Certifying the spin gap of a pentagonal pyramid in the Hubbard model

The six sites have one orbital each, and the 10 bonds are 1–2–3–4–5–6, 1–5, 1–6, 2–6, 3–6 and 4–6. The Hamiltonian is H = −t Σ hᵢⱼ + U Σ nᵢ↑nᵢ↓, where hᵢⱼ = Σσ (c†ᵢσ cⱼσ + h.c.) hops along a bond. Here t = 1 and U = 2, so energies are in units of t.

For eight electrons in this finite lattice model, E(S) is the lowest energy with total spin S. Which spin lies lowest, and by how much?

Bounds are rounded outwards (lower ones down, upper ones up). Gaps and percentages come from the rounded numbers.

The one-electron levels are −3.449, −0.618 (twice), 1.449 and 1.618 (twice), so eight free electrons close a shell below a gap of 0.169.

S | multiplets | free electrons | E(S) ≤ (numerical eigenvector)
0 | 105 | −6.47 | −1.431
1 | 105 | −6.30 | −1.611
2 | 15 | −4.07 | −0.067

The trial states suggest Δ = E(0) − E(1) ≈ 0.180, but a positive lower bound on Δ needs a lower bound on E(0) above −1.611. We minimize ⟨H⟩ over moments for which ⟨A†B⟩ is a positive semidefinite matrix, and verify the dual solution in interval arithmetic. The sector enters as ⟨A†Z⟩ = 0 for Z = Σnᵢ − 8 and the total Sᶻ − S and S⁺, which annihilate a multiplet's top state. Operators that lead to an impossible sector are set to annihilate the state. Moments are averaged over the 10 permutations of the sites that preserve H. Rung 0 draws A and B from 1, cᵢσ, nᵢ, nᵢ↑nᵢ↓, cᵢ↑cᵢ↓ and the spins Sᵢ, and each later rung adds a family, all together with adjoints, spin-rotated images and i ↔ j.

rung | added | moments | seconds | E(0) ≥ | E(1) ≥ | Δ ≥ | Δ ≤
0 | – | 23 and 39 | 0.08 | −2.473 | −2.304 | −0.862 | 0.873
1 | nᵢ↓cᵢ↑ on the 6 sites | 30 and 53 | 0.09 | −2.256 | −1.795 | −0.645 | 0.364
2 | Sᶻᵢcⱼ↑ + S⁻ᵢcⱼ↓ on the 10 bonds | 64 and 127 | 0.3 | −1.799 | −1.712 | −0.188 | 0.281
3 | Sᶻᵢcₖ↑ + S⁻ᵢcₖ↓ on the 5 pairs i, k two bonds apart | 86 and 181 | 0.3 | −1.735 | −1.678 | −0.124 | 0.247
4 | c†ⱼ↓cᵢ↑cᵢ↓ on the 10 bonds | 136 and 290 | 0.8 | −1.694 | −1.667 | −0.083 | 0.236
5 | c†ᵢσ cⱼσ′ and cᵢσ cⱼσ′ on the 10 bonds | 152 and 334 | 0.9 | −1.616 | −1.646 | −0.005 | 0.215
6 | nᵢcⱼ↑ on the 10 bonds | 211 and 458 | 1.8 | −1.575 | −1.635 | 0.036 | 0.204

Rung 6 is the first to prove Δ > 0, and the last bracket is 93% as wide as the expected gap. For the other spins, a certified diagonalization gives E(2) ≥ −0.068. So the ground state is a triplet, and these bounds put every other spin at least 0.036 higher. Here the sectors are small enough for verified Cholesky factorizations of H − E. With the numerical eigenvectors they give −1.4315 ≤ E(0) ≤ −1.4314 and −1.6117 ≤ E(1) ≤ −1.6116, so 0.1801 ≤ Δ ≤ 0.1803. The differences of each rung's two lower bounds, −0.461, −0.087, −0.057, −0.027, 0.030 and 0.060 from rung 1 on, are only estimates, and rungs 1, 2, 3 and 4 have the sign opposite to the trial states'.

Fixing Sᶻ = 0 alone could never prove this order, since the triplet has such a component too. At rung 6 the bound with no condition on the spin is −1.711, against −1.575 for S = 0.

Some uncertified moments at rung 6, beside the symmetry-averaged trial states', are:

moment | S = 0, optimum | S = 0, trial | S = 1, optimum | S = 1, trial
⟨Sᶻ₁⟩ | 0.000 | 0.000 | 0.129 | 0.128
⟨Sᶻ₆⟩ | 0.000 | 0.000 | 0.357 | 0.361
⟨h₁₂⟩ | 0.787 | 0.847 | 0.819 | 0.826
⟨h₁₆⟩ | 0.416 | 0.366 | 0.398 | 0.395
electrons per orbital at −3.449 | 1.988 | 1.987 | 1.994 | 1.994
electrons per orbital at −0.618 | 1.952 | 1.960 | 1.958 | 1.963
electrons per orbital at 1.449 | 0.932 | 1.016 | 1.002 | 1.005
electrons per orbital at 1.618 | 0.587 | 0.538 | 0.544 | 0.538

For other values of U the first rungs give these lower bounds on Δ.

U | E(1) ≤ | E(0) ≤ | difference | rung 1 | rung 2 | rung 3 | rung 4 | rung 5 | rung 6
−8 | −28.880 | −34.204 | −5.324 | −5.968 | −5.845 | −5.801 | −5.620 | −5.470 | −5.397
−2 | −11.565 | −12.588 | −1.023 | −1.476 | −1.353 | −1.310 | −1.234 | −1.086 | −1.061
1 | −3.904 | −3.802 | 0.102 | −0.367 | −0.098 | −0.056 | −0.026 | 0.025 | 0.046
4 | 2.757 | 3.039 | 0.282 | −0.996 | −0.299 | −0.221 | −0.178 | −0.086 | −0.026
8 | 11.089 | 11.461 | 0.372 | −1.307 | −0.374 | −0.302 | −0.259 | −0.177 | −0.093
16 | 27.312 | 27.735 | 0.423 | −1.512 | −0.397 | −0.348 | −0.307 | −0.242 | −0.129